A sum of squares for spinless fermions on a graph of six sites and ten bonds

The c are fermion operators, and n = c†c. There are N particles. Enclose the lowest eigenvalue E₀ of
  H = 3n₁n₂ + 3n₁n₃ + 3n₂n₃ + 3n₂n₄ + 3n₂n₅ + 3n₃n₄ + 3n₃n₅ + 3n₄n₅ + 3n₄n₆ + 3n₅n₆ − (c†₁c₂ + c†₁c₃ + c†₂c₃ + c†₂c₄ + c†₂c₅ + c†₃c₄ + c†₃c₅ + c†₄c₅ + c†₄c₆ + c†₅c₆ + h.c.); N = 4

Bounds are rounded outwards (lower ones down, upper ones up). Unless stated otherwise, percentages come from the rounded numbers as printed.

The aim is to write the energy as a constant plus squares A†A, whose means cannot be negative. H is unchanged by complex conjugation and the site permutations (1 6)(2 4 3 5) and (2 3). Average the ground state over the group that these generate, and write ≃ between operators that then have equal means. Then H ≃ −8c†₁c₂ − 4c†₂c₃ − 8c†₂c₄ + 12n₁n₂ + 6n₂n₃ + 12n₂n₄. Take
  A₁ = 2c₁ − 2c₂ − c₃ + 2c₄ + 2c₅
    A₁†A₁ = 4n₁ + 4n₂ + n₃ + 4n₄ + 4n₅ − (4c†₁c₂ + 2c†₁c₃ − 4c†₁c₄ − 4c†₁c₅ − 2c†₂c₃ + 4c†₂c₄ + 4c†₂c₅ + 2c†₃c₄ + 2c†₃c₅ − 4c†₄c₅ + h.c.) ≃ 4n₁ + 13n₂ − 12c†₁c₂ + 16c†₁c₄ + 12c†₂c₃ − 24c†₂c₄
  A₂ = 14c†₂ − 7n₃c†₂ − 5n₄c†₂ − 7n₅c†₂
    A₂†A₂ = 196 − 196n₂ − 147n₃ − 115n₄ − 147n₅ + 147n₂n₃ + 115n₂n₄ + 147n₂n₅ + 70n₃n₄ + 98n₃n₅ + 70n₄n₅ − 70n₂n₃n₄ − 98n₂n₃n₅ − 70n₂n₄n₅ ≃ 196 − 605n₂ + 217n₂n₃ + 430n₂n₄ − 238n₂n₃n₄
  A₃ = 2c†₁ + 6c†₂ + 6c†₃ + 5c†₄ + 5c†₅
    A₃†A₃ = 126 − 4n₁ − 36n₂ − 36n₃ − 25n₄ − 25n₅ − (12c†₁c₂ + 12c†₁c₃ + 10c†₁c₄ + 10c†₁c₅ + 36c†₂c₃ + 30c†₂c₄ + 30c†₂c₅ + 30c†₃c₄ + 30c†₃c₅ + 25c†₄c₅ + h.c.) ≃ 126 − 4n₁ − 122n₂ − 48c†₁c₂ − 40c†₁c₄ − 122c†₂c₃ − 240c†₂c₄
  A₄ = 12c†₆ + 5n₅c†₄ + 4n₆c†₅
    A₄†A₄ = 144 + 25n₅ − 128n₆ − 25n₄n₅ − 16n₅n₆ − (48c†₅c₆ + 60n₅c†₄c₆ + 20n₆c†₄c₅ + h.c.) ≃ 144 − 128n₁ + 25n₂ − 96c†₁c₂ − 16n₁n₂ − 25n₂n₃ − 40n₁c†₂c₃ − 120n₂c†₁c₃
  A₅ = 3c†₄c†₅ − c†₄c†₆ − 21c†₅c†₆ (a Q condition, as squares of pairs c†c† are called)
    A₅†A₅ = 451 − 10n₄ − 450n₅ − 442n₆ + 9n₄n₅ + n₄n₆ + 441n₅n₆ − (21c†₄c₅ + 63c†₄c₆ − 3c†₅c₆ + 3n₄c†₅c₆ − 63n₅c†₄c₆ − 21n₆c†₄c₅ + h.c.) ≃ 451 − 442n₁ − 460n₂ − 120c†₁c₂ − 42c†₂c₃ + 442n₁n₂ + 9n₂n₃ + 42n₁c†₂c₃ + 120n₂c†₁c₃
  (Σn − 4) ≃ −4 + 2n₁ + 4n₂, whose mean is 0
Let W = 2A₁†A₁ + A₂†A₂ + A₃†A₃ + A₄†A₄ + A₅†A₅ + 284(Σn − 4), and compare it with the energy term by term:
operator | coefficient in W | in 36H
c†₁c₂ | 2·(−12) − 48 − 96 − 120 = −288 | −288
c†₂c₃ | 2·12 − 122 − 42 = −140 | −144
c†₂c₄ | 2·(−24) − 240 = −288 | −288
n₁n₂ | −16 + 442 = 426 | 432
n₂n₃ | 217 − 25 + 9 = 201 | 216
n₂n₄ | 430 | 432
n₁ | 2·4 − 4 − 128 − 442 + 284·2 = 2 | 0
c†₁c₄ | 2·16 − 40 = −8 | 0
n₂ | 2·13 − 605 − 122 + 25 − 460 + 284·4 = 0 | 0
n₂n₃n₄ | −238 | 0
n₂c†₁c₃ | −120 + 120 = 0 | 0
n₁c†₂c₃ | −40 + 42 = 2 | 0
1 | 196 + 126 + 144 + 451 + 284·(−4) = −219 | 0
So 36H ≃ W + 219 − 2n₁ + 8c†₁c₄ − 4c†₂c₃ + 6n₁n₂ + 15n₂n₃ + 2n₂n₄ − 2n₁c†₂c₃ + 238n₂n₃n₄. As ⟨W⟩ ≥ 0 and products of n's have means in [0, 1] and the other terms in [−½, ½], E₀ ≥ (219 − 2 − 4 − 2 − 1)/36 = 35/6 ≥ 5.8333.

For an upper bound, take the state (unnormalized; a ket lists its sites' occupations, and its own creation operators stand in the order of those sites):
  |111100⟩ + |111010⟩ + 7|111001⟩ + 4|110101⟩ + 4|110011⟩ − 4|101101⟩ − 4|101011⟩ − 2|011101⟩ − 2|011011⟩ on sites 1, 2, 3, 4, 5 and 6, with ⟨c†₁c₂⟩ = ⟨c†₁c₃⟩ = 16/123, ⟨c†₂c₃⟩ = −32/123, ⟨c†₂c₄⟩ = ⟨c†₂c₅⟩ = ⟨c†₃c₄⟩ = ⟨c†₃c₅⟩ = 28/123, ⟨c†₄c₅⟩ = 37/123, ⟨c†₄c₆⟩ = ⟨c†₅c₆⟩ = 7/123, ⟨n₁n₂⟩ = ⟨n₁n₃⟩ = 83/123, ⟨n₂n₃⟩ = 59/123, ⟨n₂n₄⟩ = ⟨n₂n₅⟩ = ⟨n₃n₄⟩ = ⟨n₃n₅⟩ = 7/41, ⟨n₄n₅⟩ = 0, ⟨n₄n₆⟩ = ⟨n₅n₆⟩ = 12/41
This gives −4·(16/123) − 2·(−32/123) − 8·(28/123) − 2·(37/123) − 4·(7/123) = −326/123 from the hopping and 6·(83/123) + 3·(59/123) + 12·(7/41) + 6·(12/41) = 381/41 from the interaction. So ⟨H⟩ = 817/123 ≤ 6.6423.

Hence 5.8333 ≤ E₀ ≤ 6.6423, a gap of 31% of the energy that the trial state gains by hopping (2.650). Numerically (uncertified) E₀ ≈ 6.6331, so the lower bound has 99% of the slack. Of the unrounded lower bound's slack in the ground state, in shares rounded to add up, the squares in turn hold 20%, 6%, 1%, 13%, under 1%, and the leftover terms 60%.